Closed-walk bounds for the Γ-matrix Kitaev model on a four-coordinated cubic net

Spins 3/2, each with five anticommuting Hermitian matrices Γ that square to 1, sit on an infinite four-coordinated cubic net. Its 3D cell has twelve sites (A1 to A12), and A4(−1,0,0) is A4 shifted by (−1,0,0) cells. Each cell's 24 bonds are equivalent, with K = 1: A1–A2, A1–A3, A1–A4(−1,0,0), A1–A9(0,1,0), A2–A8, A2–A9, A2–A12, A3–A4, A3–A5, A3–A8, A4–A6, A4–A11(0,0,−1), A5–A6, A5–A7(0,1,0), A5–A8(1,1,1), A6–A7, A6–A11, A7–A10, A7–A12(1,0,0), A8–A12(0,0,−1), A9–A10, A9–A11(−1,−1,−1), A10–A11, A10–A12.
A site uses a different Γ for each of its bonds in H = Σ K ΓᵢΓⱼ. Bound the ground-state energy per site, e, without assuming a flux sector.

Bounds are rounded outwards (lower ones down, upper ones up), and any percentage after “over” down. Gaps come from the printed bounds.

Kitaev's mapping turns H into free Majorana fermions with conserved bond signs uᵢⱼ = −uⱼᵢ = ±1. For the best signs, e = −⟨|ε|⟩/2, averaged over the eigenvalues ε of Mᵢⱼ = iKuᵢⱼ. Row sums show |ε| ≤ 4. The moments μₙ = ⟨εⁿ⟩ count closed walks, and odd loops cancel against their reverses. Let w₁, w₂ be the mean product of iu around these loops, from −1 (π flux) to 1:
w₁: A1–A2–A8–A3, six squares a cell
w₂: A1–A2–A12–A7(−1,0,0)–A6(−1,0,0)–A4(−1,0,0), four hexagons a cell
With ΣK² = 4 at A1,
  μ₂ = 4
  μ₄ = 28 + 4w₁
  μ₆ = 232 + 72w₁ + 4w₂
  μ₈ = 2096 + 1008w₁ + 96w₂ + 128v
where −1 ≤ v ≤ 1 averages the 84 further loops a cell that 8 steps can trace.

Cauchy–Schwarz gives e ≥ −√μ₂/2 ≥ −1.0000. An even polynomial that touches t = |ε| from above at 3/2 and 5/2 uses more:
  17775 + 15244t² − 1328t⁴ + 64t⁶ − 30720t = (2t − 3)²(2t − 5)²(79 + 32t + 4t²) ≥ 0.
Averaging gives 30720⟨|ε|⟩ ≤ 56415 − 704w₁ + 256w₂, which is at most 57375, at w₁ = −1 and w₂ = 1. So e ≥ −3825/4096 > −0.9339.

For a trial sector, take u = 1 along each bond as listed, but −1 on A1–A2, A5–A6, A5–A7(0,1,0) and A9–A11(−1,−1,−1), repeated in every cell. Then w₁ = −1 and w₂ = 1, and this sector has μ₄ = 24 and μ₆ = 164. Hölder's inequality gives e ≤ −√(μ₂³/μ₄)/2 ≤ −0.8164, and polynomials under |ε| of degree 8, 12 and 32 give −0.8864, −0.9060 and −0.9170. An uncertified band sum is −0.9176.

Any even polynomial above |ε| on [0, 4] bounds e from below once every loop is given its worst flux. A linear program picks one of each degree, and Sturm's theorem checks it. An entry keeps the bound of an earlier polynomial, of the same or a lower degree, where that is higher. The last two columns describe the uncertified optimum, and like the gap they use the loop relations.
degree | loop types | e ≥ | with loop relations | relative gap to −0.9170 | touches at t | w₁, w₂
2 | 0 | −1.0000 | −1.0000 | 9.1% | 2.0 | –
4 | 1 | −0.9701 | −0.9701 | 5.8% | 1.8, 4.0 | −1
6 | 2 | −0.9302 | −0.9302 | 1.4% | 1.2, 2.7 | −1, 1
8 | 8 | −0.9302 | −0.9277 | 1.2% | 1.1, 2.6, 4.0 | −1, 1
10 | 15 | −0.9290 | −0.9211 | 0.45% | 0.9, 2.2, 2.8 | −0.97, 1
12 | 57 | −0.9290 | −0.9198 | 0.31% | 0.8, 1.9, 2.8, 4.0 | −1, 1
14 | 235 | −0.9290 | −0.9192 | 0.24% | 0.8, 1.8, 2.7, 3.1 | −1.00, 1
The 6860 loop relations at degree 14 are among the linear inequalities that follow when two loops' signs fix that of a third.

The best lower bound is the table's entry for degree 14 with loop relations, from a separate polynomial that isn't printed. So −0.9192 ≤ e ≤ −0.9170. At degree 14 with the loop relations, w₁ ≥ −0.83 would force e ≥ −0.9169, so over 91% of those squares have π flux; and w₂ ≤ 0.72 would force e ≥ −0.9169, so over 86% of those hexagons have zero flux.